Lowest level of a hexomino with repulsive walls

A · B C
D E F ·

In the union of these 6 unit squares, a particle has the energy ∫|∇ψ|² + ∮αψ², so that ∂ψ/∂n + αψ = 0 on the boundary. Here α = 3 on every wall. Bound the lowest eigenvalue λ, in the continuum. How does λ respond to a change of one wall?

Bounds are rounded outwards (lower ones down, upper ones up). Gaps come from the printed bounds.

A constant ψ gives λ ≤ (3×14)/6 = 7. Along a straight run of squares, the energy per unit probability is at least the lowest level of an interval with the same length and end coefficients.

direction | runs | length | α at the ends | level ≥
along x | A | 1 | 3, 3 | 3.90
along x | BC | 2 | 3, 3 | 1.42
along x | DEF | 3 | 3, 3 | 0.74
along y | AD, BF | 2 | 3, 3 | 1.42
along y | C, E | 1 | 3, 3 | 3.90

No square's two runs are cheaper than D's, so slicing gives λ ≥ 2.16.

From above, try a piecewise bilinear ψ with these corner values:

 2  1  3 10  3
 6  9 15 14  2
 2  8 11  3  ·

Summed over A to F, ∫|∇ψ|² = (238 + 502 + 580 + 168 + 168 + 508)/6 = 1082/3 and ∫ψ² = (844 + 4204 + 2176 + 1488 + 4242 + 4402)/36 = 4339/9. The integral of ψ² is 738 where α = 3. So λ ≤ 23172/4339 ≤ 5.341.

Hersch's method gives each shared edge its own number p, and adds p∫ψ² over that edge to the energy on one side and −p∫ψ² on the other, which changes nothing in total. Each square then separates into intervals with these Robin coefficients at their ends (α at walls), and λ is at least the lowest square's level. The table gives each interval's two coefficients and its ground state, with rounded constants and coordinates measured within the square, and adds up the exact levels, each rounded down.

square | x ends: ground state | y ends: ground state | level ≥
A | (3, 3): sin(1.98x + 0.58) | (−0.86, 3): sinh(0.509(1−y) + 0.17) | 3.90 − 0.26 = 3.64
B | (3, 0.86): sin(1.58x + 0.49) | (−0.18, 3): sin(1.06(1−y) + 0.34) | 2.50 + 1.12 = 3.62
C | (−0.86, 3): sinh(0.509(1−x) + 0.17) | (3, 3): sin(1.98y + 0.58) | −0.26 + 3.90 = 3.64
D | (3, −0.18): sin(1.06x + 0.34) | (3, 0.86): sin(1.58y + 0.49) | 1.12 + 2.50 = 3.62
E | (0.18, −0.37): cosh(0.523x + 0.36) | (3, 3): sin(1.98y + 0.58) | −0.28 + 3.90 = 3.62
F | (0.37, 3): sin(1.39(1−x) + 0.44) | (3, 0.18): sin(1.30y + 0.41) | 1.94 + 1.68 = 3.62

Hence λ ≥ 3.62, set by B, D, E and F. Subdividing tightens this. Each row below uses the optimal p on its grid for the lower bound, and Rayleigh–Ritz with piecewise biquadratic functions for the upper one. Graded parts grow as 1:3:5:… from both ends.

parts per side | numbers p | functions | lower | upper | gap/upper | time
1 | 5 | 39 | 3.63 | 3.80 | 4.5% | 9 ms
2 equal | 34 | 125 | 3.722 | 3.781 | 1.6% | 10 ms
4 graded | 164 | 441 | 3.759 | 3.777 | 0.48% | 30 ms
8 graded | 712 | 1649 | 3.7717 | 3.7763 | 0.12% | 0.1 s
16 graded | 2960 | 6369 | 3.7750 | 3.7762 | 0.032% | 0.3 s

With a single wall changed, the same two methods give these enclosures of λ, for seven of the ten walls.

wall | α | lower | upper
left of B | 3 → 0 | 3.092 | 3.096
right of A | 3 → 0 | 3.357 | 3.361
top of A | 3 → 0 | 3.658 | 3.660
bottom of C | 3 → 0 | 3.301 | 3.306
right of F | 3 → 0 | 3.088 | 3.092
left of AD | 3 → 0 | 2.560 | 2.562
bottom of DEF | 3 → 0 | 1.960 | 1.962